Density-matrix bounds for SnF⁺ as its bond stretches, (10e, 8o)

The bond length is set to r = 1.6, 1.9, 2.3, 2.8, 3.2, 3.8 and 4.7 Å. At each point H is the Coulomb Hamiltonian of 10 electrons in the 8 natural orbitals of a ¹A₁ CASSCF/def2-SVP (core potential on Sn) solution, with 10 inner orbitals (5 a₁, 1 a₂, 2 b₁, 2 b₂) kept full. This finite model is defined by its integrals in double precision, and its lower bounds say nothing about the continuum.

Orbitals at 1.9 Å (C2v labels; main atomic weights; outer means beyond the valence shells):
1 (a₁): Sn 5sσ
2 (a₁): F 2sσ
3 (b₁), 4 (b₂): F 2pπ
5 (a₁): σ; F 2p 82%, Sn 5p 13%
6 (a₁): partly outer F pσ
7 (b₁), 8 (b₂): outer F pπ

E(r) is H's lowest singlet eigenvalue, in millihartree (mEh) from −312.472 hartree. The correlation energy will mean its depth below the restricted Hartree–Fock solution of H that is reached from Φ, the closed-shell determinant of these orbitals with most weight in that state. How do the lower bounds hold up along this path, and do MP2 or coupled cluster fall below them?

Energy bounds are rounded outwards (lower ones down, upper ones up), and MP2, CCSD and CCSD(T) energies towards E. The bounds' gaps, and the percentages that follow, come from the printed numbers.

⟨H⟩ is linear in the one- and two-electron density matrices (the moments), so its minimum under conditions that every state obeys is a lower bound, here certified in interval arithmetic. The minimizing moments are called the optimum. With annihilators a, occupations n = a†a and their total N, ⟨B†B⟩ ≥ 0 for any linear combination B of monomials aa (D), a†a† (Q) or a†a (G). For aaa (T1) or a†aa (T2), the three-electron terms cancel in ⟨B†B + BB†⟩ ≥ 0. The moments are spin-invariant, and obey the sum rules ⟨X(N − 10)⟩ = ⟨XS_z⟩ = 0 for X = 1 or a†a.

Full CI gives the trial state Ψ (¹A₁), which is numerically exact, so the gaps below are the lower bounds' own slack.
r | natural occupations | weight of Φ | correlation energy | E ≤
1.6 Å | 2.00 2.00 1.98 1.98 1.98 0.02 0.02 0.02 | 0.97 | 99.2 | −22.522
1.9 Å | 2.00 2.00 1.98 1.98 1.97 0.03 0.02 0.02 | 0.97 | 108 | −108.329
2.3 Å | 2.00 2.00 1.98 1.98 1.96 0.04 0.02 0.02 | 0.96 | 115 | −58.698
2.8 Å | 2.00 2.00 1.98 1.98 1.86 0.14 0.02 0.02 | 0.92 | 127 | 27.185
3.2 Å | 2.00 2.00 1.99 1.99 1.55 0.45 0.01 0.01 | 0.76 | 164 | 58.756
3.8 Å | 2.00 2.00 1.99 1.99 1.22 0.78 0.01 0.01 | 0.60 | 220 | 70.855
4.7 Å | 2.00 2.00 1.99 1.99 1.06 0.94 0.01 0.01 | 0.52 | 270 | 72.995

Lower bounds, with each gap as a share of the correlation energy:
r | DQ | DQG | DQG+T1 | DQG+T1+T2
1.6 Å | −519 (500%) | −24.85 (2.3%) | −24.475 (2.0%) | −22.727 (0.21%)
1.9 Å | −655 (506%) | −111.02 (2.5%) | −110.61 (2.1%) | −108.605 (0.26%)
2.3 Å | −630 (497%) | −61.83 (2.7%) | −61.30 (2.3%) | −59.038 (0.30%)
2.8 Å | −459 (383%) | 22.63 (3.6%) | 24.02 (2.5%) | 26.942 (0.19%)
3.2 Å | −377 (266%) | 54.21 (2.8%) | 56.01 (1.7%) | 58.612 (0.088%)
3.8 Å | −358 (195%) | 66.90 (1.8%) | 69.038 (0.83%) | 70.769 (0.039%)
4.7 Å | −356 (159%) | 69.39 (1.3%) | 71.613 (0.51%) | 72.914 (0.030%)
mean seconds | 0.08 | 0.2 | 0.4 | 2.2

Next is the DQG optimum, uncertified. An eigenvalue is the least value of a condition's mean square over B with coefficients of norm 1 (– if above −10⁻⁵).
r | DQG gap | largest difference from Ψ's occupations | T1 eigenvalue | T2 eigenvalue | gap closed by T1
1.6 Å | 2.328 | 0.0011 | −0.00057 | −0.00087 | 16%
1.9 Å | 2.691 | 0.0015 | −0.00073 | −0.0011 | 15%
2.3 Å | 3.132 | 0.0037 | −0.00095 | −0.0015 | 17%
2.8 Å | 4.555 | 0.0082 | −0.0025 | −0.0059 | 31%
3.2 Å | 4.546 | 0.0093 | −0.0016 | −0.0034 | 40%
3.8 Å | 3.955 | 0.015 | −0.0017 | −0.0026 | 54%
4.7 Å | 3.605 | 0.013 | −0.0016 | −0.0026 | 62%

At 1.9 Å, Ψ has the leading weights |22222000⟩ 0.966, |22121110⟩ 0.0069, |22211101⟩ 0.0069 (digits are occupations of that point's natural orbitals, in order). The DQG optimum violates T2, for example on orbitals 1 [Sn 5sσ], 3, 4 [F 2pπ] and 7, 8 [outer F pπ]. Take B₁ = a†₁↑a₈↑a₇↑ and B₂ = a†₁↑a₄↑a₃↑ (braces are anticommutators).
rounded mean of | Ψ | DQG
{B₁†, B₁} = (1−n₁↑)n₇↑n₈↑ + n₁↑(1−n₇↑)(1−n₈↑) = n₁↑ − n₁↑n₇↑ − n₁↑n₈↑ + n₇↑n₈↑ | 0.97946 | 0.97949
{B₂†, B₂} = (1−n₁↑)n₃↑n₄↑ + n₁↑(1−n₃↑)(1−n₄↑) | 0.00163 | 0.00115
{B₁†, B₂} = [(1−n₁↑) + n₁↑]a†₇↑a†₈↑a₄↑a₃↑ = a†₇↑a†₈↑a₄↑a₃↑ | −0.03447 | −0.03639
In the last column the cross term's size exceeds the Cauchy–Schwarz limit √(0.97949×0.00115) = 0.03356. For B = B₁ + 22B₂, ⟨B†B + BB†⟩ = 0.97949 + 484×0.00115 − 44×0.03639 = −0.06507, against 0.25170 in Ψ. Alone, this 2×2 block gives E ≥ −111.00, closing 0.7% of the gap.

That optimum also violates T1, for example on orbitals 1 [Sn 5sσ], 5 [σ] and 6 [partly outer F pσ]. Take B₁ = a₅↑a₁↓a₁↑ and B₂ = a₆↓a₆↑a₅↑.
rounded mean of | Ψ | DQG
{B₁†, B₁} = n₁↑n₁↓n₅↑ + (1−n₁↑)(1−n₁↓)(1−n₅↑) = 1 − n₁↑ − n₁↓ − n₅↑ + n₁↑n₁↓ + n₁↑n₅↑ + n₁↓n₅↑ | 0.98702 | 0.98648
{B₂†, B₂} = n₅↑n₆↑n₆↓ + (1−n₅↑)(1−n₆↑)(1−n₆↓) | 0.00057 | 0.00023
{B₁†, B₂} = [n₅↑ + (1−n₅↑)]a†₁↑a†₁↓a₆↓a₆↑ = a†₁↑a†₁↓a₆↓a₆↑ | −0.01241 | −0.01816
In the last column the cross term's size exceeds the Cauchy–Schwarz limit √(0.98648×0.00023) = 0.01506. For B = B₁ + 41B₂, ⟨B†B + BB†⟩ = 0.98648 + 1681×0.00023 − 82×0.01816 = −0.11601, against 0.92757 in Ψ. Alone, this 2×2 block gains next to nothing.

At 2.8 Å, where the DQG gap is largest in mEh, Ψ has the leading weights |22222000⟩ 0.916, |22220200⟩ 0.062, |22121110⟩ 0.0051. The DQG optimum violates T2, for example on orbitals 2 [Sn 5sσ], 3, 4 [F 2pπ] and 7, 8 [outer F pπ]. Take B₁ = a†₂↑a₈↑a₇↑ and B₂ = a†₂↑a₄↑a₃↑.
rounded mean of | Ψ | DQG
{B₁†, B₁} = (1−n₂↑)n₇↑n₈↑ + n₂↑(1−n₇↑)(1−n₈↑) = n₂↑ − n₂↑n₇↑ − n₂↑n₈↑ + n₇↑n₈↑ | 0.9842 | 0.9853
{B₂†, B₂} = (1−n₂↑)n₃↑n₄↑ + n₂↑(1−n₃↑)(1−n₄↑) | 0.0020 | 0.0002
{B₁†, B₂} = [(1−n₂↑) + n₂↑]a†₇↑a†₈↑a₄↑a₃↑ = a†₇↑a†₈↑a₄↑a₃↑ | 0.0300 | 0.0309
In the last column the cross term's size exceeds the Cauchy–Schwarz limit √(0.9853×0.0002) = 0.0140. For B = B₁ − 21B₂, ⟨B†B + BB†⟩ = 0.9853 + 441×0.0002 − 42×0.0309 = −0.2243, against 0.6062 in Ψ. Alone, this 2×2 block gives E ≥ 22.66, closing 0.7% of the gap.

That optimum also violates T1, for example on orbitals 3 [F 2pπ], 5 [σ], 6 [σ*] and 7 [outer F pπ]. Take B₁ = a₆↓a₅↑a₃↑ and B₂ = a₇↑a₃↓a₃↑.
rounded mean of | Ψ | DQG
{B₁†, B₁} = n₃↑n₅↑n₆↓ + (1−n₃↑)(1−n₅↑)(1−n₆↓) = 1 − n₃↑ − n₅↑ − n₆↓ + n₃↑n₅↑ + n₃↑n₆↓ + n₅↑n₆↓ | 0.0055 | 0.0049
{B₂†, B₂} = n₃↑n₃↓n₇↑ + (1−n₃↑)(1−n₃↓)(1−n₇↑) | 0.0003 | −0.0002
{B₁†, B₂} = [n₃↑ + (1−n₃↑)]a†₅↑a†₆↓a₇↑a₃↓ = a†₅↑a†₆↓a₇↑a₃↓ | −0.0005 | −0.0016
The last column's −0.0002 for B₂ is already impossible, and the cross term makes it worse. For B = B₁ + 2B₂, ⟨B†B + BB†⟩ = 0.0049 − 4×0.0002 − 4×0.0016 = −0.0023, against 0.0047 in Ψ. Alone, this 2×2 block gives E ≥ 22.65, closing 0.4% of the gap.

At 4.7 Å, Ψ has the leading weights |22222000⟩ 0.523, |22220200⟩ 0.466, |22112011⟩ 0.0025. The DQG optimum violates T2, for example on orbitals 3 [F 2pπ], 5 [σ], 6 [σ*] and 7 [outer F pπ]. Take B₁ = a†₆↓a₇↑a₅↑ and B₂ = a†₇↓a₇↑a₃↑.
rounded mean of | Ψ | DQG
{B₁†, B₁} = n₅↑(1−n₆↓)n₇↑ + (1−n₅↑)n₆↓(1−n₇↑) = n₆↓ − n₅↑n₆↓ + n₅↑n₇↑ − n₆↓n₇↑ | 0.4713 | 0.4645
{B₂†, B₂} = n₃↑n₇↑(1−n₇↓) + (1−n₃↑)(1−n₇↑)n₇↓ | 0.0002 | 0.0001
{B₁†, B₂} = −[n₇↑ + (1−n₇↑)]a†₅↑a†₇↓a₆↓a₃↑ = −a†₅↑a†₇↓a₆↓a₃↑ | 0.0060 | 0.0177
In the last column the cross term's size exceeds the Cauchy–Schwarz limit √(0.4645×0.0001) = 0.0068. For B = B₁ − 17B₂, ⟨B†B + BB†⟩ = 0.4645 + 289×0.0001 − 34×0.0177 = −0.1084, against 0.3251 in Ψ. Alone, this 2×2 block, the better of two tried, gives E ≥ 69.54, closing 4.2% of the gap.

MP2, CCSD (iterated from the CISD amplitudes) and CCSD(T) are floating-point values for the same H, on the restricted Hartree–Fock solution that Φ relaxes to. A value below a lower bound is marked with the first rung that shows it. Unmarked values lie above E.
r | HOMO–LUMO gap (hartree) | MP2 | CCSD | CCSD(T)
1.6 Å | 1.41 | −23.23 < DQG+T1+T2 | −21.56 | −22.21
1.9 Å | 1.28 | −110.9 < DQG+T1 | −107.03 | −107.92
2.3 Å | 1.06 | −63.8 < DQG | −56.97 | −58.20
2.8 Å | 0.52 | 28.48 | 29.3 | 27.73
3.2 Å | 0.30 | 81.4 | 61.4 | 55.3 < DQG+T1
3.8 Å | 0.20 | 99.4 | 72.63 | 56.2 < DQG
4.7 Å | 0.13 | 51.3 < DQG | 73.65 | 55.0 < DQG
MP2 is below this H's exact energy at 1.6 Å, 1.9 Å, 2.3 Å and 4.7 Å, at 4.7 Å by at least 72.914 − 51.3 = 21.614 mEh (8.0% of the correlation energy). CCSD(T) is below this H's exact energy at 3.2 Å, 3.8 Å and 4.7 Å, at 4.7 Å by at least 72.914 − 55.0 = 17.914 mEh (6.6% of the correlation energy).

One point's lower bound and another's upper bound enclose E(4.7 Å) − E(1.9 Å), which the trial energies put at 181.324.
conditions | at least | at most | width over that
DQG | 69.39 − (−108.329) = 177.719 | 72.995 − (−111.02) = 184.015 | 3.5%
DQG+T1 | 71.613 − (−108.329) = 179.942 | 72.995 − (−110.61) = 183.605 | 2.0%
DQG+T1+T2 | 72.914 − (−108.329) = 181.243 | 72.995 − (−108.605) = 181.6 | 0.20%
DQG proves that 1.9 Å is the lowest of these points in this orbital space, whereas DQ cannot rule out 1.6 Å, 2.3 Å, 2.8 Å, 3.2 Å, 3.8 Å or 4.7 Å.